# Completing a square for each off-diagonal term: 4 electrons in 3 orbitals of cyanic acid with its C–N bond stretched to 1.60 Å

Cyanic acid (CHNO, SMILES OC#N), with its C–N bond stretched from 1.14 to 1.60 Å. It lies in the xy plane. We keep 4 electrons in 3 localized RHF/def2-SVP orbitals, and freeze the other 18. Filled in the mean field: 1 = πz(C–N), 2 = π(C–N). Empty: 3 = π*(C–N).

H = Σ h_pq E_pq + ½ Σ (pq|rs) (E_pq E_rs − δ_qr E_ps), where E_pq = a†_p↑ a_q↑ + a†_p↓ a_q↓. It is defined by these rounded integrals, in units of 10 millihartree, with h_pq = h_qp and (pq|rs) = (qp|rs) = (rs|pq). Any others are zero.
h11 = −180, h22 = −168, h33 = −153, h23 = 22
(11|11) = 56, (11|22) = 43, (11|33) = 46, (22|22) = 45, (22|33) = 47, (33|33) = 50
(12|12) = 2, (13|13) = 2, (23|23) = 17
(11|23) = −11, (22|23) = −1, (33|23) = −3
(12|13) = −1

Proved bounds are rounded outwards, the gaps between them come from the printed numbers, and a number after “at most” is rounded up. Means, estimates and other approximate numbers below are rounded one at a time, so a list of them can miss its exact total in the last digit, and one that shows as zero may just be small. The bounds and gains that are used to compare choices come from unrounded coefficients, so a proof with rounded ones can differ from them. Choices that are combined are tuned again together, so their gains do not simply add.

The aim is to bound the lowest energy E with two up and two down electrons from below, by using the Cauchy–Schwarz inequality to trade every term that moves electrons for terms that only count them.

## A trial state

H is small enough to diagonalize numerically, so we use the ground state and its energy to choose a short trial state, allowing up to nine configurations and 30 determinants in all. For an upper bound, mix these configurations, where |220⟩ means a†_1↑ a†_1↓ a†_2↑ a†_2↓ acting on the vacuum, and so on:
φ1 = |220⟩
φ2 = |202⟩
φ3 = |022⟩
The determinant |220⟩ has the energy −2·180 − 2·168 + 56 + 45 + 4·43 − 2·2 = −427. By the Slater–Condon rules, the lower triangle of ⟨φi|H + 427|φj⟩ is
φ1: 0
φ2: 17, 47
φ3: 2, 2, 34
Take ψ = 50 φ1 − 16 φ2 − 2 φ3. Then ⟨ψ|H + 427|ψ⟩ = −15304 and ⟨ψ|ψ⟩ = 2760, so E ≤ −427 − 15304/2760 ≤ −432.54.

## The terms to pay for

Write a1 = a_1↑ and b1 = a_1↓, x1 = a1†a1 and y1 = b1†b1 for their occupations, x1′ = 1 − x1, and so on. Let D be the part of H that is diagonal in these occupations. The ground state can be taken even or odd under reversing all spins. Then a term and its mirror image have the same mean, so we add their coefficients, and we average over each determinant and its mirror image. Measured from −427, D has the values
|220⟩ 0, |↑2↓⟩ 10, |2↑↓⟩ 23, |↑↓2⟩ 33, |022⟩ 34, |202⟩ 47

The amplitude of a single hop can depend on the other occupations. Wherever the hop can act, we can rewrite it by using x + x′ = 1 and the fixed numbers of electrons: the x′ add up to 1 and the y′ add up to 1. We choose the form whose pieces will be cheapest, which usually means factors that are rarely 1 in ψ:
a3†a2: 44 − 20 x1 − 22 y1 − 2 y2 − 6 y3 becomes 16 y1′ − 4 y2′

The rest of H is then Σ t (X + X†), with these terms.

| term | X | t | 2t ⟨X⟩ in ψ |
| --- | --- | --- | --- |
| 1 | a1†b2†b1a2 | 2 | 0.00 |
| 2 | a1†b3†b1a2 | −2 | 0.00 |
| 3 | a1†b3†b1a3 | 2 | 0.00 |
| 4 | a2†b2†b1a1 | 2 | 0.05 |
| 5 | a2†b3†b1a1 | −2 | 0.00 |
| 6 | a2†b3†b2a3 | 17 | 0.00 |
| 7 | a3†b3†b1a1 | 2 | −0.14 |
| 8 | a3†b3†b2a2 | 17 | −9.86 |
| 9 | y1′a3†a2 | 16 | 0.00 |
| 10 | y2′a3†a2 | −4 | 0.00 |

## Choosing how to factor each term

If X = ±A†B, and α and β are positive with αβ ≥ t², then
α A†A + β B†B + t (X + X†) = (αA ± tB)†(αA ± tB)/α + (β − t²/α) B†B ≥ 0.
So the term can be traded for −α A†A − β B†B, which is diagonal. In a state where these two have the means p and q, the best ratio is α/β = q/p, and the trade costs 2|t| √(pq). We want the factoring with the smallest pq, among those with at most two fermion operators in each factor. To estimate p and q, use ψ, adding 0.001 to the probability of every determinant, without normalizing again, so that none is free.

Term 5, a2†b3†b1a1:
(b3a2)†(b1a1): ⟨x2y3⟩ ≈ 0.00545 and ⟨x1y1⟩ ≈ 1.00255, which costs about 0.30
−(b1†a2)†(b3†a1): ⟨x2y1′⟩ ≈ 0.0034 and ⟨x1y3′⟩ ≈ 0.9078, which costs about 0.22
(a1†a2)†(b3†b1): ⟨x1′x2⟩ ≈ 0.0044 and ⟨y1y3′⟩ ≈ 0.9088, which costs about 0.25
(b1†b3)†(a2†a1): ⟨y1′y3⟩ ≈ 0.004 and ⟨x1x2′⟩ ≈ 0.096, which costs about 0.08
−(a1†b3)†(a2†b1): ⟨x1′y3⟩ ≈ 0.003 and ⟨x2′y1⟩ ≈ 0.095, which costs about 0.07
(a1†b1†)†(a2†b3†): ⟨x1′y1′⟩ ≈ 0.002 and ⟨x2′y3′⟩ ≈ 0.001, which costs about 0.01
Take (a1†b1†)†(a2†b3†).

Term 6, a2†b3†b2a3:
(b3a2)†(b2a3): ⟨x2y3⟩ ≈ 0.00545 and ⟨x3y2⟩ ≈ 0.00545, which costs about 0.19
−(b2†a2)†(b3†a3): ⟨x2y2′⟩ ≈ 0.002 and ⟨x3y3′⟩ ≈ 0.002, which costs about 0.07
(a3†a2)†(b3†b2): ⟨x2x3′⟩ ≈ 0.9088 and ⟨y2y3′⟩ ≈ 0.9088, which costs about 30.90
(b2†b3)†(a2†a3): ⟨y2′y3⟩ ≈ 0.096 and ⟨x2′x3⟩ ≈ 0.096, which costs about 3.26
−(a3†b3)†(a2†b2): ⟨x3′y3⟩ ≈ 0.002 and ⟨x2′y2⟩ ≈ 0.002, which costs about 0.07
(a3†b2†)†(a2†b3†): ⟨x3′y2′⟩ ≈ 0.001 and ⟨x2′y3′⟩ ≈ 0.001, which costs about 0.03
Take (a3†b2†)†(a2†b3†).

Term 8, a3†b3†b2a2:
(b3a3)†(b2a2): ⟨x3y3⟩ ≈ 0.0982 and ⟨x2y2⟩ ≈ 0.9112, which costs about 10.17
−(b2†a3)†(b3†a2): ⟨x3y2′⟩ ≈ 0.0948 and ⟨x2y3′⟩ ≈ 0.9078, which costs about 9.97
(a2†a3)†(b3†b2): ⟨x2′x3⟩ ≈ 0.0958 and ⟨y2y3′⟩ ≈ 0.9088, which costs about 10.03
(b2†b3)†(a3†a2): ⟨y2′y3⟩ ≈ 0.0958 and ⟨x2x3′⟩ ≈ 0.9088, which costs about 10.03
−(a2†b3)†(a3†b2): ⟨x2′y3⟩ ≈ 0.0948 and ⟨x3′y2⟩ ≈ 0.9078, which costs about 9.97
(a2†b2†)†(a3†b3†): ⟨x2′y2′⟩ ≈ 0.09375 and ⟨x3′y3′⟩ ≈ 0.90680, which costs about 9.91
Take (a2†b2†)†(a3†b3†).

Term 9, y1′a3†a2:
(b1†a3)†(b1†a2): ⟨x3y1′⟩ ≈ 0.0034 and ⟨x2y1′⟩ ≈ 0.0034, which costs about 0.11
−(a2†b1†)†(a3†b1†): ⟨x2′y1′⟩ ≈ 0.001 and ⟨x3′y1′⟩ ≈ 0.001, which costs about 0.03
(y1′)†(a3†a2): ⟨y1′⟩ ≈ 0.00445 and ⟨x2x3′⟩ ≈ 0.90880, which costs about 2.03
(a2†a3)†(y1′): ⟨x2′x3⟩ ≈ 0.0958 and ⟨y1′⟩ ≈ 0.0044, which costs about 0.66
Take −(a2†b1†)†(a3†b1†).

Term 10, y2′a3†a2:
(b2†a3)†(b2†a2): ⟨x3y2′⟩ ≈ 0.095 and ⟨x2y2′⟩ ≈ 0.002, which costs about 0.11
−(a2†b2†)†(a3†b2†): ⟨x2′y2′⟩ ≈ 0.094 and ⟨x3′y2′⟩ ≈ 0.001, which costs about 0.08
(y2′)†(a3†a2): ⟨y2′⟩ ≈ 0.096 and ⟨x2x3′⟩ ≈ 0.909, which costs about 2.36
(a2†a3)†(y2′): ⟨x2′x3⟩ ≈ 0.096 and ⟨y2′⟩ ≈ 0.096, which costs about 0.77
Take −(a2†b2†)†(a3†b2†).

## Balancing the squares

Factor the other terms by the same rule. The bound will be the lowest value of what is left of D, so no determinant may be lowered too far. Each proof is tuned with a small margin for rounding and a slight preference for small α and β, which can lower its bound a little. With the ratios that suit ψ, |022⟩ would be left at about −18.1. Shifting the ratios numerically, to make the lowest value as high as possible, gives these.

| term | t | X | α A†A | β B†B | slack in ψ |
| --- | --- | --- | --- | --- | --- |
| 1 | 2 | (a2†b1†)†(a1†b2†) | 2 x2′y1′ | 2 x1′y2′ | 0.00 |
| 2 | −2 | (a2†b1†)†(a1†b3†) | 2 x2′y1′ | 2 x1′y3′ | 0.00 |
| 3 | 2 | (a3†b1†)†(a1†b3†) | 2 x3′y1′ | 2 x1′y3′ | 0.00 |
| 4 | 2 | (a1†b1†)†(a2†b2†) | 9.4 x1′y1′ | 0.43 x2′y2′ | 0.10 |
| 5 | −2 | (a1†b1†)†(a2†b3†) | 1.79 x1′y1′ | 2.24 x2′y3′ | 0.00 |
| 6 | 17 | (a3†b2†)†(a2†b3†) | 17 x3′y2′ | 17 x2′y3′ | 0.00 |
| 7 | 2 | (a1†b1†)†(a3†b3†) | 28 x1′y1′ | 0.15 x3′y3′ | 0.03 |
| 8 | 17 | (a2†b2†)†(a3†b3†) | 51.4 x2′y2′ | 5.63 x3′y3′ | 0.01 |
| 9 | 16 | −(a2†b1†)†(a3†b1†) | 16 x2′y1′ | 16 x3′y1′ | 0.00 |
| 10 | −4 | −(a2†b2†)†(a3†b2†) | 0.77 x2′y2′ | 21 x3′y2′ | 0.07 |

What is left of D is
|220⟩ −5.78, |↑2↓⟩ −1, |2↑↓⟩ −5.62, |↑↓2⟩ 22, |022⟩ −5.19, |202⟩ −5.6
Its lowest value gives E ≥ −427 − 5.78 = −432.78. That is at most 0.24 below the upper bound. The slacks in the table account for 0.21, and determinants that are left above the lowest for 0.02. Rounding accounts for the remaining 0.01.

## Looking for better squares

No ratios can do much better with these squares, because they can't rule out a mixture of determinants with about these probabilities, each including its mirror image, in which the terms lower the energy by as much as the squares allow:
|220⟩ 0.892, |2↑↓⟩ 0.0069, |022⟩ 0.0044, |202⟩ 0.097
These are rounded, and any under 0.000001 are left out, so they may not add up to exactly 1.

A new square can help only if it rules that mixture out.
- Another factoring can help only if its pq is smaller for the mixture.
- Putting 1 = a†a + aa† between A† and B, for any spin orbital, gives factors with one more fermion operator, which lower fewer determinants.
- A square of two products lets its term lower the energy, whatever its sign in ψ. If the term doesn't really lower the energy, add a third product that cancels the other two on ψ. Its cross terms change other terms' coefficients.

For each term, we scan all the other factorings, and all the ways to insert 1 just once in its present factoring, to find which cost least for the mixture. We also scan the terms' factors for a third product that cancels well. The candidates are the most promising few of each kind, judged by their costs and by the terms' signs in ψ.

With the best unrounded ratios, the squares so far give about −432.74. Here are the candidates that the scan picks, with costs from the unrounded probabilities, and each with the rise from that when all the ratios are balanced again (computed, not proved).
1. Factor some of term 1 as −(b1†a1)†(b2†a2). Its cost for the mixture goes from 0.00 to 0.00. Rise: 0.00.
2. Factor some of term 2 as −(a2†b3)†(a1†b1). Its cost for the mixture goes from 0.00 to 0.00. Rise: 0.00.
3. Square a1†b1† + a2†b2† + 0.36 a3†b3† for term 4. That term's full cost for the mixture is 0.08, and it contributes 0.05 in ψ. Rise: 0.12.
4. Square a1†b1† − a2†b3† − 0.13 a2†b2† for term 5. That term's full cost for the mixture is 0.02, and it contributes 0.00 in ψ. Rise: 0.00.
We add them in turn, largest rise first, and keep up to four that each gain more than 0.03 plus 6% of the gap to the upper bound, both alone and on top of those already kept. If together they close less than 15% of that gap, we keep none.
Take candidate 3, for a bound of about −432.62.

We scan again, and try three candidates, but none adds enough to keep. The best would raise the bound by about 0.01 (computed, not proved).

## The improved proof

With |A|² = A†A, subtract
5.6|a1†b1† + a2†b2† + 0.36 a3†b3†|², which takes 5.6 x1′y1′ + 5.6 x2′y2′ + 0.72576 x3′y3′ from D
That leaves t = −3.6 for term 4, t = −0.016 for term 7 and t = 14.984 for term 8.

| term | t | X | α A†A | β B†B | slack in ψ |
| --- | --- | --- | --- | --- | --- |
| 1 | 2 | (a2†b1†)†(a1†b2†) | 2 x2′y1′ | 2 x1′y2′ | 0.00 |
| 2 | −2 | (a2†b1†)†(a1†b3†) | 2 x2′y1′ | 2 x1′y3′ | 0.00 |
| 3 | 2 | (a3†b1†)†(a1†b3†) | 2 x3′y1′ | 2 x1′y3′ | 0.00 |
| 4 | −3.6 | (a1†b1†)†(a2†b2†) | 30 x1′y1′ | 0.44 x2′y2′ | 0.00 |
| 5 | −2 | (a1†b1†)†(a2†b3†) | 3.09 x1′y1′ | 1.3 x2′y3′ | 0.00 |
| 6 | 17 | (a3†b2†)†(a2†b3†) | 17 x3′y2′ | 17 x2′y3′ | 0.00 |
| 7 | −0.016 | (a1†b1†)†(a3†b3†) | 0.41 x1′y1′ | 0.01 x3′y3′ | 0.01 |
| 8 | 14.984 | (a2†b2†)†(a3†b3†) | 45.7 x2′y2′ | 4.92 x3′y3′ | 0.01 |
| 9 | 16 | −(a2†b1†)†(a3†b1†) | 16 x2′y1′ | 16 x3′y1′ | 0.00 |
| 10 | −4 | −(a2†b2†)†(a3†b2†) | 0.77 x2′y2′ | 21 x3′y2′ | 0.07 |

What is left of D is
|220⟩ −5.65576, |↑2↓⟩ −1, |2↑↓⟩ −5.15, |↑↓2⟩ 22, |022⟩ −5.1, |202⟩ −5.51
Its lowest value gives E ≥ −427 − 5.65576 = −432.65576. That is at most 0.12 below the upper bound. The slacks in the table account for 0.09, the squares of three products for 0.00, and determinants that are left above the lowest for 0.01. Rounding accounts for the remaining 0.02.

## Result

So, rounding outwards, −432.66 ≤ E ≤ −432.54 is proved for this Hamiltonian. The window is 0.12 wide (about 1.2 millihartree), against the 5.54 by which the upper bound lies below the lowest determinant. Diagonalizing in floating point gives E ≈ −432.56, which isn't part of the proof.

# The same method for one C–N π bond and one lone pair of cyanic acid with its C–N bond stretched to 2.30 Å

Cyanic acid (CHNO, SMILES OC#N), with its C–N bond stretched from 1.14 to 2.30 Å. It lies in the xy plane. We keep 4 electrons in 3 localized RHF/def2-SVP orbitals, and freeze the other 18. Filled in the mean field: 1 = pz(N), 2 = π(C–N). Empty: 3 = π*(C–N).

H = Σ h_pq E_pq + ½ Σ (pq|rs) (E_pq E_rs − δ_qr E_ps), where E_pq = a†_p↑ a_q↑ + a†_p↓ a_q↓. It is defined by these rounded integrals, in units of 10 millihartree, with h_pq = h_qp and (pq|rs) = (qp|rs) = (rs|pq). Any others are zero.
h11 = −189, h22 = −157, h33 = −131, h23 = 41
(11|11) = 66, (11|22) = 44, (11|33) = 36, (22|22) = 42, (22|33) = 40, (33|33) = 45
(12|12) = 2, (13|13) = 1, (23|23) = 18
(11|23) = −18, (22|23) = −7, (33|23) = 3
(12|13) = −2

The aim is to bound the lowest energy E with two up and two down electrons from below, by using the Cauchy–Schwarz inequality to trade every term that moves electrons for terms that only count them.

## A trial state

H is small enough to diagonalize numerically, so we use the ground state and its energy to choose a short trial state, allowing up to nine configurations and 30 determinants in all. For an upper bound, mix these configurations, where |2↑↓⟩ means a†_1↑ a†_1↓ a†_2↑ a†_3↓ acting on the vacuum, and so on:
φ1 = |220⟩
φ2 = |202⟩
φ3 = |2↑↓⟩ − |2↓↑⟩
The determinant |220⟩ has the energy −2·189 − 2·157 + 66 + 42 + 4·44 − 2·2 = −412. By the Slater–Condon rules, the lower triangle of ⟨φi|H + 412|φj⟩ is
φ1: 0
φ2: 18, 25
φ3: 0, 20, 54
Take ψ = 20 φ1 − 12 φ2 + 3 φ3. Then ⟨ψ|H + 412|ψ⟩ = −5994 and ⟨ψ|ψ⟩ = 562, so E ≤ −412 − 5994/562 ≤ −422.66.

## The terms to pay for

The ground state can be taken even or odd under reversing all spins. Then a term and its mirror image have the same mean, so we add their coefficients, and we average over each determinant and its mirror image. Measured from −412, D has the values
|220⟩ 0, |↑2↓⟩ 4, |2↑↓⟩ 9, |202⟩ 25, |↑↓2⟩ 26, |022⟩ 47

The amplitude of a single hop can depend on the other occupations. Wherever the hop can act, we can rewrite it by using x + x′ = 1 and the fixed numbers of electrons: the x′ add up to 1 and the y′ add up to 1. We choose the form whose pieces will be cheapest, which usually means factors that are rarely 1 in ψ:
a3†a2: 82 − 32 x1 − 36 y1 − 14 y2 + 6 y3 becomes 42 y1′ + 20 y2′

The rest of H is then Σ t (X + X†), with these terms.

| term | X | t | 2t ⟨X⟩ in ψ |
| --- | --- | --- | --- |
| 1 | a1†b2†b1a2 | 2 | 0.00 |
| 2 | a1†b3†b1a2 | −4 | 0.00 |
| 3 | a1†b3†b1a3 | 1 | 0.00 |
| 4 | a2†b2†b1a1 | 2 | 0.00 |
| 5 | a2†b3†b1a1 | −4 | 0.00 |
| 6 | a2†b3†b2a3 | 18 | 0.58 |
| 7 | a3†b3†b1a1 | 1 | 0.00 |
| 8 | a3†b3†b2a2 | 18 | −15.37 |
| 9 | y1′a3†a2 | 42 | 0.00 |
| 10 | y2′a3†a2 | 20 | −2.56 |

## Choosing how to factor each term

Term 5, a2†b3†b1a1:
(b3a2)†(b1a1): ⟨x2y3⟩ ≈ 0.020 and ⟨x1y1⟩ ≈ 1.004, which costs about 1.13
−(b1†a2)†(b3†a1): ⟨x2y1′⟩ ≈ 0.002 and ⟨x1y3′⟩ ≈ 0.730, which costs about 0.31
(a1†a2)†(b3†b1): ⟨x1′x2⟩ ≈ 0.003 and ⟨y1y3′⟩ ≈ 0.731, which costs about 0.37
(b1†b3)†(a2†a1): ⟨y1′y3⟩ ≈ 0.003 and ⟨x1x2′⟩ ≈ 0.275, which costs about 0.23
−(a1†b3)†(a2†b1): ⟨x1′y3⟩ ≈ 0.002 and ⟨x2′y1⟩ ≈ 0.274, which costs about 0.19
(a1†b1†)†(a2†b3†): ⟨x1′y1′⟩ ≈ 0.001 and ⟨x2′y3′⟩ ≈ 0.017, which costs about 0.03
Take (a1†b1†)†(a2†b3†).

Term 8, a3†b3†b2a2:
(b3a3)†(b2a2): ⟨x3y3⟩ ≈ 0.2602 and ⟨x2y2⟩ ≈ 0.7157, which costs about 15.54
−(b2†a3)†(b3†a2): ⟨x3y2′⟩ ≈ 0.25823 and ⟨x2y3′⟩ ≈ 0.71374, which costs about 15.46
(a2†a3)†(b3†b2): ⟨x2′x3⟩ ≈ 0.27524 and ⟨y2y3′⟩ ≈ 0.73076, which costs about 16.15
(b2†b3)†(a3†a2): ⟨y2′y3⟩ ≈ 0.27524 and ⟨x2x3′⟩ ≈ 0.73076, which costs about 16.15
−(a2†b3)†(a3†b2): ⟨x2′y3⟩ ≈ 0.25823 and ⟨x3′y2⟩ ≈ 0.71374, which costs about 15.46
(a2†b2†)†(a3†b3†): ⟨x2′y2′⟩ ≈ 0.257 and ⟨x3′y3′⟩ ≈ 0.713, which costs about 15.41
Take (a2†b2†)†(a3†b3†).

Term 9, y1′a3†a2:
(b1†a3)†(b1†a2): ⟨x3y1′⟩ ≈ 0.002 and ⟨x2y1′⟩ ≈ 0.002, which costs about 0.17
−(a2†b1†)†(a3†b1†): ⟨x2′y1′⟩ ≈ 0.001 and ⟨x3′y1′⟩ ≈ 0.001, which costs about 0.08
(y1′)†(a3†a2): ⟨y1′⟩ ≈ 0.003 and ⟨x2x3′⟩ ≈ 0.731, which costs about 3.93
(a2†a3)†(y1′): ⟨x2′x3⟩ ≈ 0.275 and ⟨y1′⟩ ≈ 0.003, which costs about 2.41
Take −(a2†b1†)†(a3†b1†).

Term 10, y2′a3†a2:
(b2†a3)†(b2†a2): ⟨x3y2′⟩ ≈ 0.258 and ⟨x2y2′⟩ ≈ 0.018, which costs about 2.73
−(a2†b2†)†(a3†b2†): ⟨x2′y2′⟩ ≈ 0.25723 and ⟨x3′y2′⟩ ≈ 0.01701, which costs about 2.65
(y2′)†(a3†a2): ⟨y2′⟩ ≈ 0.2752 and ⟨x2x3′⟩ ≈ 0.7308, which costs about 17.94
(a2†a3)†(y2′): ⟨x2′x3⟩ ≈ 0.2752 and ⟨y2′⟩ ≈ 0.2752, which costs about 11.01
Take −(a2†b2†)†(a3†b2†).

## Balancing the squares

Factor the other terms by the same rule. With the ratios that suit ψ, |2↑↓⟩ would be left at about −48.4. Shifting the ratios numerically, to make the lowest value as high as possible, gives these.

| term | t | X | α A†A | β B†B | slack in ψ |
| --- | --- | --- | --- | --- | --- |
| 1 | 2 | (a2†b1†)†(a1†b2†) | 2 x2′y1′ | 2 x1′y2′ | 0.00 |
| 2 | −4 | (a2†b1†)†(a1†b3†) | 4.46 x2′y1′ | 3.59 x1′y3′ | 0.00 |
| 3 | 1 | (a3†b1†)†(a1†b3†) | x3′y1′ | x1′y3′ | 0.00 |
| 4 | 2 | (a1†b1†)†(a2†b2†) | 16 x1′y1′ | 0.25 x2′y2′ | 0.06 |
| 5 | −4 | (a1†b1†)†(a2†b3†) | 39 x1′y1′ | 0.42 x2′y3′ | 0.01 |
| 6 | 18 | (a3†b2†)†(a2†b3†) | 18 x3′y2′ | 18 x2′y3′ | 1.15 |
| 7 | 1 | (a1†b1†)†(a3†b3†) | 8.5 x1′y1′ | 0.12 x3′y3′ | 0.09 |
| 8 | 18 | (a2†b2†)†(a3†b3†) | 18.5 x2′y2′ | 17.52 x3′y3′ | 1.84 |
| 9 | 42 | −(a2†b1†)†(a3†b1†) | 46.8 x2′y1′ | 37.7 x3′y1′ | 0.00 |
| 10 | 20 | −(a2†b2†)†(a3†b2†) | 23.8 x2′y2′ | 16.81 x3′y2′ | 3.81 |

What is left of D is
|220⟩ −17.64, |↑2↓⟩ −17.645, |2↑↓⟩ −17.615, |202⟩ −17.55, |↑↓2⟩ −1.63, |022⟩ −16.5
Its lowest value gives E ≥ −412 − 17.645 = −429.645. That is at most 6.99 below the upper bound. The slacks in the table account for 6.96, and determinants that are left above the lowest for 0.03.

## Looking for better squares

No ratios can do much better with these squares, because they can't rule out a mixture of determinants with about these probabilities, each including its mirror image, in which the terms lower the energy by as much as the squares allow:
|220⟩ 0.216, |2↑↓⟩ 0.578, |202⟩ 0.204, |022⟩ 0.0030
These are rounded, and any under 0.000001 are left out, so they may not add up to exactly 1.

With the best unrounded ratios, the squares so far give about −429.60. Here are the candidates that the scan picks, with costs from the unrounded probabilities, and each with the rise from that when all the ratios are balanced again (computed, not proved).
1. Square a1†b1† + a2†b2† + 0.6 a3†b3† for term 4. That term's full cost for the mixture is 0.10, and it contributes 0.00 in ψ. Rise: 0.06.
2. Square a1†b1† − a2†b3† + 0.25 a2†b2† for term 5. That term's full cost for the mixture is 0.23, and it contributes 0.00 in ψ. Rise: 0.00.
3. Factor some of term 6 as −(b2†a2)†(b3†a3). Its cost for the mixture goes from 10.40 to 10.40. Rise: 0.00.
4. Square a3†b2† + a2†b3† − 0.5 a2†b2† for term 6. That term's full cost for the mixture is 10.40, and it contributes 0.58 in ψ. Rise: 5.82.
5. Factor some of term 8 as −(b2†a3)†(b3†a2). Its cost for the mixture goes from 7.55 to 7.55. Rise: 0.00.
Take candidate 4, for a bound of about −423.78.

We scan again, and try five candidates, but none raises the bound by as much as 0.01 (computed, not proved).

## The improved proof

With |A|² = A†A, subtract
18|a3†b2† + a2†b3† − 0.5 a2†b2†|², which takes 18 x3′y2′ + 18 x2′y3′ + 4.5 x2′y2′ from D
That leaves t = 0 for term 6 and t = 2 for term 10.

| term | t | X | α A†A | β B†B | slack in ψ |
| --- | --- | --- | --- | --- | --- |
| 1 | 2 | (a2†b1†)†(a1†b2†) | 2 x2′y1′ | 2 x1′y2′ | 0.00 |
| 2 | −4 | (a2†b1†)†(a1†b3†) | 6.21 x2′y1′ | 2.58 x1′y3′ | 0.00 |
| 3 | 1 | (a3†b1†)†(a1†b3†) | x3′y1′ | x1′y3′ | 0.00 |
| 4 | 2 | (a1†b1†)†(a2†b2†) | 2.42 x1′y1′ | 1.66 x2′y2′ | 0.43 |
| 5 | −4 | (a1†b1†)†(a2†b3†) | 4.6 x1′y1′ | 3.48 x2′y3′ | 0.06 |
| 7 | 1 | (a1†b1†)†(a3†b3†) | 1.9 x1′y1′ | 0.53 x3′y3′ | 0.38 |
| 8 | 18 | (a2†b2†)†(a3†b3†) | 28.6 x2′y2′ | 11.33 x3′y3′ | 0.02 |
| 9 | 42 | −(a2†b1†)†(a3†b1†) | 65.2 x2′y1′ | 27.06 x3′y1′ | 0.00 |
| 10 | 2 | −(a2†b2†)†(a3†b2†) | 1.91 x2′y2′ | 2.1 x3′y2′ | 0.27 |

What is left of D is
|220⟩ −11.86, |↑2↓⟩ −11.82, |2↑↓⟩ −11.79, |202⟩ −11.67, |↑↓2⟩ −11.705, |022⟩ 38.08
Its lowest value gives E ≥ −412 − 11.86 = −423.86. That is at most 1.20 below the upper bound. The slacks in the table account for 1.16, the squares of three products for 0.00, and determinants that are left above the lowest for 0.05. Rounding accounts for the remaining −0.01.

## Result

So −423.86 ≤ E ≤ −422.66 is proved for this Hamiltonian. The window is 1.20 wide (about 12 millihartree), against the 10.66 by which the upper bound lies below the lowest determinant. Diagonalizing in floating point gives E ≈ −422.67, which isn't part of the proof.

# The same method for 5 electrons in 4 orbitals of BeF at 1.40 Å

BeF, with its nuclei 1.40 Å apart along z. We keep 5 electrons in 4 localized ROHF/cc-pVDZ orbitals of the doublet, and freeze the other 8. Filled in the mean field: 1 = px(F), 2 = py(F). Half filled: 3 = sp(Be). Empty: 4 = px(Be). Only the repulsion integrals that round to at least 20 millihartree in size are kept, and the mean field of the others is included in h.

H = Σ h_pq E_pq + ½ Σ (pq|rs) (E_pq E_rs − δ_qr E_ps), where E_pq = a†_p↑ a_q↑ + a†_p↓ a_q↓. It is defined by these rounded integrals, in units of 10 millihartree, with h_pq = h_qp and (pq|rs) = (qp|rs) = (rs|pq). Any others are zero.
h11 = −316, h22 = −316, h33 = −131, h44 = −143, h14 = 35
(11|11) = 83, (11|22) = 75, (11|33) = 24, (11|44) = 34, (22|22) = 83, (22|33) = 24, (22|44) = 32, (33|33) = 41, (33|44) = 34, (44|44) = 37
(12|12) = 4, (14|14) = 4, (34|34) = 6
(11|14) = −14, (22|14) = −12, (33|14) = 2

The aim is to bound the lowest energy E with three up and two down electrons from below, by using the Cauchy–Schwarz inequality to trade every term that moves electrons for terms that only count them.

## A trial state

H is small enough to diagonalize numerically, so we use the ground state and its energy to choose a short trial state, allowing up to nine configurations and 30 determinants in all. For an upper bound, mix these configurations, where |22↑0⟩ means a†_1↑ a†_1↓ a†_2↑ a†_2↓ a†_3↑ acting on the vacuum, and so on:
φ1 = |22↑0⟩
φ2 = |02↑2⟩
φ3 = |↑2↑↓⟩ − |↓2↑↑⟩
The determinant |22↑0⟩ has the energy −2·316 − 2·316 − 131 + 83 + 83 + 4·75 + 2·24 + 2·24 − 2·4 = −841. By the Slater–Condon rules, the lower triangle of ⟨φi|H + 841|φj⟩ is
φ1: 0
φ2: 4, 150
φ3: 2, −26, 106
Take ψ = 100 φ1 − 3 φ2 − 3 φ3. Then ⟨ψ|H + 841|ψ⟩ = −1764 and ⟨ψ|ψ⟩ = 10027, so E ≤ −841 − 1764/10027 ≤ −841.17.

## The terms to pay for

Measured from −841, D has the values
|22↑0⟩ 0, |220↑⟩ 20, |2↓↑↑⟩ 44, |2↑20⟩ 45, |↑220⟩ 45, |↓2↑↑⟩ 46, |↑2↓↑⟩ 48, |2↑↓↑⟩ 50, |2↑↑↓⟩ 50, |↑2↑↓⟩ 52, |2↑02⟩ 65, |↑202⟩ 65, |↑↑↓2⟩ 138, |↑↓2↑⟩ 140, |↑↑2↓⟩ 140, |↓↑↑2⟩ 142, |↑↓↑2⟩ 142, |↓↑2↑⟩ 144, |202↑⟩ 150, |022↑⟩ 150, |20↑2⟩ 150, |02↑2⟩ 150, |↑022⟩ 291, |0↑22⟩ 291

The amplitude of a single hop can depend on the other occupations. Wherever the hop can act, we can rewrite it by using x + x′ = 1 and the fixed numbers of electrons: the x′ add up to 1 and the y add up to 2. We choose the form whose pieces will be cheapest, which usually means factors that are rarely 1 in ψ:
a4†a1: 35 − 14 y1 − 12 x2 − 12 y2 + 2 x3 + 2 y3 becomes 13 y1′ − y1 + 12 y2′ + 2 y3
b4†b1: 35 − 14 x1 − 12 x2 − 12 y2 + 2 x3 + 2 y3 becomes 13 x1′ + 11 x2′ + 14 y2′ − 3 x3′ − x4′

The rest of H is then Σ t (X + X†), with these terms.

| term | X | t | 2t ⟨X⟩ in ψ |
| --- | --- | --- | --- |
| 1 | a1†b2†b1a2 | 4 | 0.00 |
| 2 | a1†b4†b1a4 | 4 | 0.01 |
| 3 | a2†b2†b1a1 | 4 | 0.00 |
| 4 | a3†b4†b3a4 | 6 | 0.00 |
| 5 | a4†b4†b1a1 | 4 | −0.24 |
| 6 | a4†b4†b3a3 | 6 | 0.00 |
| 7 | y1a4†a1 | −1 | −0.06 |
| 8 | y1′a4†a1 | 13 | −0.02 |
| 9 | y2′a4†a1 | 12 | 0.00 |
| 10 | y3a4†a1 | 2 | 0.00 |
| 11 | x1′b4†b1 | 13 | −0.02 |
| 12 | x2′b4†b1 | 11 | 0.00 |
| 13 | y2′b4†b1 | 14 | 0.00 |
| 14 | x3′b4†b1 | −3 | 0.00 |
| 15 | x4′b4†b1 | −1 | −0.06 |

## Choosing how to factor each term

Term 4, a3†b4†b3a4:
(b4a3)†(b3a4): ⟨x3y4⟩ ≈ 0.011 and ⟨x4y3⟩ ≈ 0.009, which costs about 0.12
−(b3†a3)†(b4†a4): ⟨x3y3′⟩ ≈ 1.0090 and ⟨x4y4′⟩ ≈ 0.0099, which costs about 1.20
(a4†a3)†(b4†b3): ⟨x3x4′⟩ ≈ 1.004 and ⟨y3y4′⟩ ≈ 0.008, which costs about 1.08
(b3†b4)†(a3†a4): ⟨y3′y4⟩ ≈ 0.010 and ⟨x3′x4⟩ ≈ 0.006, which costs about 0.09
−(a4†b4)†(a3†b3): ⟨x4′y4⟩ ≈ 0.004 and ⟨x3′y3⟩ ≈ 0.003, which costs about 0.04
(a4†b3†)†(a3†b4†): ⟨x4′y3′⟩ ≈ 1.001 and ⟨x3′y4′⟩ ≈ 0.003, which costs about 0.66
Take −(a4†b4)†(a3†b3).

Term 5, a4†b4†b1a1:
(b4a4)†(b1a1): ⟨x4y4⟩ ≈ 0.010 and ⟨x1y1⟩ ≈ 1.006, which costs about 0.80
−(b1†a4)†(b4†a1): ⟨x4y1′⟩ ≈ 0.010 and ⟨x1y4′⟩ ≈ 1.006, which costs about 0.80
(a1†a4)†(b4†b1): ⟨x1′x4⟩ ≈ 0.0078 and ⟨y1y4′⟩ ≈ 1.0062, which costs about 0.71
(b1†b4)†(a4†a1): ⟨y1′y4⟩ ≈ 0.0098 and ⟨x1x4′⟩ ≈ 1.0042, which costs about 0.79
−(a1†b4)†(a4†b1): ⟨x1′y4⟩ ≈ 0.0039 and ⟨x4′y1⟩ ≈ 1.0003, which costs about 0.50
(a1†b1†)†(a4†b4†): ⟨x1′y1′⟩ ≈ 0.0039 and ⟨x4′y4′⟩ ≈ 1.0003, which costs about 0.50
Take −(a1†b4)†(a4†b1).

Term 8, y1′a4†a1:
(b1†a4)†(b1†a1): ⟨x4y1′⟩ ≈ 0.010 and ⟨x1y1′⟩ ≈ 0.010, which costs about 0.26
−(a1†b1†)†(a4†b1†): ⟨x1′y1′⟩ ≈ 0.004 and ⟨x4′y1′⟩ ≈ 0.004, which costs about 0.10
(y1′)†(a4†a1): ⟨y1′⟩ ≈ 0.0138 and ⟨x1x4′⟩ ≈ 1.0042, which costs about 3.06
(a1†a4)†(y1′): ⟨x1′x4⟩ ≈ 0.0078 and ⟨y1′⟩ ≈ 0.0138, which costs about 0.27
Take −(a1†b1†)†(a4†b1†).

Term 13, y2′b4†b1:
(b2†b4)†(b2†b1): ⟨y2′y4⟩ ≈ 0.008 and ⟨y1y2′⟩ ≈ 0.008, which costs about 0.22
(b1†b2†)†(b2†b4†): ⟨y1′y2′⟩ ≈ 0.004 and ⟨y2′y4′⟩ ≈ 0.004, which costs about 0.11
(y2′)†(b4†b1): ⟨y2′⟩ ≈ 0.012 and ⟨y1y4′⟩ ≈ 1.006, which costs about 3.08
(b1†b4)†(y2′): ⟨y1′y4⟩ ≈ 0.0098 and ⟨y2′⟩ ≈ 0.0120, which costs about 0.30
Take (b1†b2†)†(b2†b4†).

## Balancing the squares

Factor the other terms by the same rule. With the ratios that suit ψ, |22↑0⟩ would be left at about −0.4. Shifting the ratios numerically, to make the lowest value as high as possible, gives these.

| term | t | X | α A†A | β B†B | slack in ψ |
| --- | --- | --- | --- | --- | --- |
| 1 | 4 | (a2†b1†)†(a1†b2†) | 19.4 x2′y1′ | 0.83 x1′y2′ | 0.00 |
| 2 | 4 | −(a4†b4)†(a1†b1) | 5.27 x4′y4 | 3.04 x1′y1 | 0.01 |
| 3 | 4 | (a1†b1†)†(a2†b2†) | 4 x1′y1′ | 4 x2′y2′ | 0.00 |
| 4 | 6 | −(a4†b4)†(a3†b3) | 1.64 x4′y4 | 22 x3′y3 | 0.00 |
| 5 | 4 | −(a1†b4)†(a4†b1) | 82 x1′y4 | 0.2 x4′y1 | 0.03 |
| 6 | 6 | −(a3†b4)†(a4†b3) | 6 x3′y4 | 6 x4′y3 | 0.00 |
| 7 | −1 | −(a1†b1)†(a4†b1) | 20 x1′y1 | 0.05 x4′y1 | 0.01 |
| 8 | 13 | −(a1†b1†)†(a4†b1†) | 13 x1′y1′ | 13 x4′y1′ | 0.00 |
| 9 | 12 | −(a1†b2†)†(a4†b2†) | 9.12 x1′y2′ | 15.8 x4′y2′ | 0.00 |
| 10 | 2 | −(a1†b3)†(a4†b3) | 2 x1′y3 | 2 x4′y3 | 0.00 |
| 11 | 13 | (a1†b4)†(a1†b1) | 13 x1′y4 | 13 x1′y1 | 0.00 |
| 12 | 11 | (a2†b4)†(a2†b1) | 11 x2′y4 | 11 x2′y1 | 0.00 |
| 13 | 14 | (b1†b2†)†(b2†b4†) | 14 y1′y2′ | 14 y2′y4′ | 0.00 |
| 14 | −3 | (a3†b4)†(a3†b1) | 3 x3′y4 | 3 x3′y1 | 0.00 |
| 15 | −1 | (a4†b4)†(a4†b1) | 27 x4′y4 | 0.04 x4′y1 | 0.00 |

What is left of D is
|22↑0⟩ −0.29, |220↑⟩ 17, |2↓↑↑⟩ 33, |2↑20⟩ 6.91, |↑220⟩ 24, |↓2↑↑⟩ 9.96, |↑2↓↑⟩ 26, |2↑↓↑⟩ 11, |2↑↑↓⟩ 0, |↑2↑↓⟩ 5.09, |2↑02⟩ 53, |↑202⟩ 56, |↑↑↓2⟩ 93, |↑↓2↑⟩ 120.6, |↑↑2↓⟩ 55.29, |↓↑↑2⟩ 1.01, |↑↓↑2⟩ 111.6, |↓↑2↑⟩ 82.01, |202↑⟩ 121, |022↑⟩ 131, |20↑2⟩ 124, |02↑2⟩ 38, |↑022⟩ 242.6, |0↑22⟩ 153.05
Its lowest value gives E ≥ −841 − 0.29 = −841.29. That is at most 0.12 below the upper bound. The slacks in the table account for 0.05, and determinants that are left above the lowest for 0.05. Rounding accounts for the remaining 0.02.

## Looking for better squares

No ratios can do much better with these squares, because they can't rule out a mixture of determinants with about these probabilities, in which the terms lower the energy by as much as the squares allow:
|22↑0⟩ 0.996, |2↑↓↑⟩ 0.000020, |2↑↑↓⟩ 0.0013, |↓↑↑2⟩ 0.0023, |↑↓↑2⟩ 0.0000019
These are rounded, and any under 0.000001 are left out, so they may not add up to exactly 1.

With the best unrounded ratios, the squares so far give about −841.28. Here are the candidates that the scan picks, with costs from the unrounded probabilities, and each with the rise from that when all the ratios are balanced again (computed, not proved).
1. Square a4†b4 − a1†b1 − 0.06 a4†b1 for term 2. That term's full cost for the mixture is 0.01, and it contributes 0.01 in ψ. Rise: 0.03.
2. Factor some of term 5 as (a1†b1†)†(a4†b4†). Its cost for the mixture goes from 0.38 to 0.00. Rise: 0.09.
3. Insert y1 + y1′ in term 5, for −(a1†b1†b4)†(y1a4†). Its cost for the mixture goes from 0.38 to 0.00. Rise: 0.09.
4. Insert y2 + y2′ in term 7, for −(a1†b2b1)†(a4†b2b1) − (a1†b2†b1)†(a4†b2†b1). Its cost for the mixture goes from 0.10 to 0.00. Rise: 0.06.
5. Factor some of term 15 as −(a4†b1†)†(a4†b4†). Its cost for the mixture goes from 0.07 to 0.00. Rise: 0.03.
6. Insert y1 + y1′ in term 15, for (a4†b1†b4)†(y1a4†). Its cost for the mixture goes from 0.07 to 0.00. Rise: 0.03.
Take candidate 2, for a bound of about −841.19.

We scan again, and try six candidates, but none adds enough to keep. The best would raise the bound by about 0.01 (computed, not proved).

## The improved proof

| term | t | X | α A†A | β B†B | slack in ψ |
| --- | --- | --- | --- | --- | --- |
| 1 | 4 | (a2†b1†)†(a1†b2†) | 4 x2′y1′ | 4 x1′y2′ | 0.00 |
| 2 | 4 | −(a4†b4)†(a1†b1) | 4.31 x4′y4 | 3.72 x1′y1 | 0.01 |
| 3 | 4 | (a1†b1†)†(a2†b2†) | 1.24 x1′y1′ | 13 x2′y2′ | 0.00 |
| 4 | 6 | −(a4†b4)†(a3†b3) | 1.94 x4′y4 | 18.6 x3′y3 | 0.00 |
| 5 | 0.9 | −(a1†b4)†(a4†b1) | 27 x1′y4 | 0.03 x4′y1 | 0.00 |
| 5 | 3.1 | (a1†b1†)†(a4†b4†) | 95 x1′y1′ | 0.11 x4′y4′ | 0.01 |
| 6 | 6 | −(a3†b4)†(a4†b3) | 6 x3′y4 | 6 x4′y3 | 0.00 |
| 7 | −1 | −(a1†b1)†(a4†b1) | 29 x1′y1 | 0.04 x4′y1 | 0.01 |
| 8 | 13 | −(a1†b1†)†(a4†b1†) | 12.43 x1′y1′ | 13.6 x4′y1′ | 0.00 |
| 9 | 12 | −(a1†b2†)†(a4†b2†) | 12.4 x1′y2′ | 11.62 x4′y2′ | 0.00 |
| 10 | 2 | −(a1†b3)†(a4†b3) | 2 x1′y3 | 2 x4′y3 | 0.00 |
| 11 | 13 | (a1†b4)†(a1†b1) | 13.4 x1′y4 | 12.62 x1′y1 | 0.00 |
| 12 | 11 | (a2†b4)†(a2†b1) | 11 x2′y4 | 11 x2′y1 | 0.00 |
| 13 | 14 | (b1†b2†)†(b2†b4†) | 14 y1′y2′ | 14 y2′y4′ | 0.00 |
| 14 | −3 | (a3†b4)†(a3†b1) | 3 x3′y4 | 3 x3′y1 | 0.00 |
| 15 | −1 | (a4†b4)†(a4†b1) | 32 x4′y4 | 0.04 x4′y1 | 0.01 |

What is left of D is
|22↑0⟩ −0.22, |220↑⟩ 17, |2↓↑↑⟩ 33, |2↑20⟩ 11.16, |↑220⟩ 23.29, |↓2↑↑⟩ 0.66, |↑2↓↑⟩ 29.4, |2↑↓↑⟩ 14.4, |2↑↑↓⟩ 0.02, |↑2↑↓⟩ 0.15, |2↑02⟩ 53, |↑202⟩ 56, |↑↑↓2⟩ 96.4, |↑↓2↑⟩ 136, |↑↑2↓⟩ 54.53, |↓↑↑2⟩ 39.86, |↑↓↑2⟩ 127, |↓↑2↑⟩ 66.26, |202↑⟩ 112, |022↑⟩ 39.33, |20↑2⟩ 115, |02↑2⟩ 0.93, |↑022⟩ 249, |0↑22⟩ 109.53
Its lowest value gives E ≥ −841 − 0.22 = −841.22. That is at most 0.05 below the upper bound. The slacks in the table account for 0.04, and determinants that are left above the lowest for 0.00. Rounding accounts for the remaining 0.01.

## Result

So −841.22 ≤ E ≤ −841.17 is proved for this Hamiltonian. The window is 0.05 wide (about 0.50 millihartree), against the 0.17 by which the upper bound lies below the lowest determinant. Diagonalizing in floating point gives E ≈ −841.18, which isn't part of the proof.